Necessary and sufficient conditions for the well e^(−r) + 4e^(−4r) to bind

In the continuum in three dimensions, H = −∇² − g v(r) (ħ = 1, mass ½), with v(r) = e^(−r) + 4e^(−4r). For angular momenta ℓ = 0, 1, 2, 4, 5, 6 and 12, bound the coupling at which the first bound state appears.

Bounds and their coefficients are rounded outwards (lower bounds down, sufficient couplings up). The table of lower bounds and the errors come from the printed numbers.

With t = ln r and λ = ℓ + ½, a sector binds exactly when some w(t), which stands for √r times the radial function, has ∫(w′² + λ²w²) dt < g∫q w² dt, where q = r²v. Hölder's inequality and the sharp Sobolev inequality on the line then require g^p I(p) ≥ C(2λ)^(2p−1), with I(p) = ∫q^p dt and C = p^p Γ(p)²/((p − 1)^(p−1) Γ(2p)) (Glaser–Martin–Grosse–Thirring). p = 1 is Bargmann's condition.

I(1) = ∫ [r e^(−r) + 4r e^(−4r)] dr = 1 + 1/4 = 5/4 = 1.25, so g ≥ 8λ/5
I(5/4) = ∫ r^(3/2) (e^(−r) + 4e^(−4r))^(5/4) dr ≈ 0.957302, so g ≥ 2.6700λ^(6/5)
I(3/2) = ∫ r²(e^(−r) + 4e^(−4r))^(3/2) dr ≈ 0.748328, so g ≥ 3.0982λ^(4/3)
I(2) = ∫ [r³e^(−2r) + 8r³e^(−5r) + 16r³e^(−8r)] dr = 3/8 + 48/625 + 3/128 = 38019/80000 ≈ 0.475238, so g ≥ 3.3499λ^(3/2)
I(3) = ∫ [r⁵e^(−3r) + 12r⁵e^(−6r) + 48r⁵e^(−9r) + 64r⁵e^(−12r)] dr = 40/243 + 5/162 + 640/59049 + 5/1944 = 98675/472392 ≈ 0.208884, so g ≥ 3.2544λ^(5/3)
I(4) = ∫ [r⁷e^(−4r) + 16r⁷e^(−7r) + 96r⁷e^(−10r) + 256r⁷e^(−13r) + 256r⁷e^(−16r)] dr ≈ 0.0976131, so g ≥ 3.0698λ^(7/4)
I(6) = ∫ [r¹¹e^(−6r) + 24r¹¹e^(−9r) + 240r¹¹e^(−12r) + 1280r¹¹e^(−15r) + 3840r¹¹e^(−18r) + 6144r¹¹e^(−21r) + 4096r¹¹e^(−24r)] dr ≈ 0.0233681, so g ≥ 2.7903λ^(11/6)
p → ∞ is Hardy's bound. q peaks at r ≈ 1.93, where dq/dr = −r(r − 2)e^(−r) − 8r(2r − 1)e^(−4r) vanishes, and q ≤ 0.54728 gives g ≥ 1.8272λ².

The resulting lower bounds on g are:
ℓ | p = 1 | 5/4 | 3/2 | 2 | 3 | 4 | 6 | ∞
0 | 0.800 | 1.162 | 1.229 | 1.184 | 1.02 | 0.912 | 0.783 | 0.456
1 | 2.40 | 4.34 | 5.31 | 6.15 | 6.396 | 6.24 | 5.86 | 4.11
2 | 4.00 | 8.01 | 10.5 | 13.2 | 14.98 | 15.258 | 14.96 | 11.4
4 | 7.20 | 16.2 | 23.0 | 31.9 | 39.9 | 42.6 | 43.97 | 37.0
5 | 8.80 | 20.6 | 30.0 | 43.2 | 55.7 | 60.6 | 63.53 | 55.2
6 | 10.4 | 25.2 | 37.5 | 55.5 | 73.6 | 81.2 | 86.2 | 77.1
12 | 20.0 | 55.3 | 89.8 | 148 | 219 | 255 | 286 | 285

As v never rises, the s wave also needs √g ∫√v dr ≥ π/2 (Calogero–Cohn), and ∫√v dr ≈ 2.42302 gives g ≥ 0.42. Martin's s-wave condition is g² ∫v dr ∫r²v dr ≥ 1. Here ∫v dr = 1 + 1 = 2 and ∫r²v dr = 2 + 1/8 = 17/8 = 2.125, so g ≥ 0.48.

Any trial w gives a sufficient coupling, the left side's integral over the right's. Calogero's has a kink at r = R, and the Sobolev optimizers are smooth.
ℓ = 0: √min(r/R, R/r) with R = 1.5 gives 1/0.67145, or 1.49. √sech(ln(r/1.4)) gives (3π/8)/0.944175, or 1.2478.
ℓ = 1: min(r/R, R/r)^(3/2) with R = 1.7 gives 3/0.32276, or 9.30. sech²(3 ln(r/1.5)/4) gives (24/5)/0.740362, or 6.484.
ℓ = 2: min(r/R, R/r)^(5/2) with R = 1.8 gives 5/0.20745, or 24.2. sech³(5 ln(r/1.6)/6) gives (64/7)/0.594329, or 15.384.
ℓ = 4: min(r/R, R/r)^(9/2) with R = 1.9 gives 9/0.11938, or 75.4. sech⁵(9 ln(r/1.7)/10) gives (1536/77)/0.451175, or 44.214.
ℓ = 5: min(r/R, R/r)^(11/2) with R = 1.9 gives 11/0.098253, or 112.0. sech⁸(11 ln(r/1.7)/16) gives (32768/1105)/0.461415, or 64.27.
ℓ = 6: min(r/R, R/r)^(13/2) with R = 1.9 gives 13/0.083426, or 155.9. sech⁸(13 ln(r/1.8)/16) gives (32768/935)/0.399750, or 87.670.
ℓ = 12: min(r/R, R/r)^(25/2) with R = 1.9 gives 25/0.043666, or 573. sech⁸(25 ln(r/1.9)/16) gives (163840/2431)/0.218327, or 308.7.

A validated node count gives the true thresholds, and relative errors are measured from the middle of its interval. The table has them for the better upper bound and for the best finite p above. Its last columns share out the latter's loss, unless that is negligible, between the two inequalities, in the true state (uncertified).
ℓ | between | upper bound's error | p | its error | Hölder's share | Sobolev's
0 | 1.24333 and 1.24334 | 0.36% | 3/2 | 1.2% | 77% | 23%
1 | 6.4581 and 6.4582 | 0.40% | 3 | 0.96% | 74% | 26%
2 | 15.3472 and 15.3473 | 0.24% | 4 | 0.58% | 73% | 27%
4 | 44.1364 and 44.1365 | 0.18% | 6 | 0.38% | 70% | 30%
5 | 64.026 and 64.027 | 0.38% | 6 | 0.78% | 63% | 37%
6 | 87.5748 and 87.5749 | 0.11% | 6 | 1.6% | 60% | 40%
12 | 305.65 and 305.66 | 1.0% | 6 | 6.4% | 56% | 44%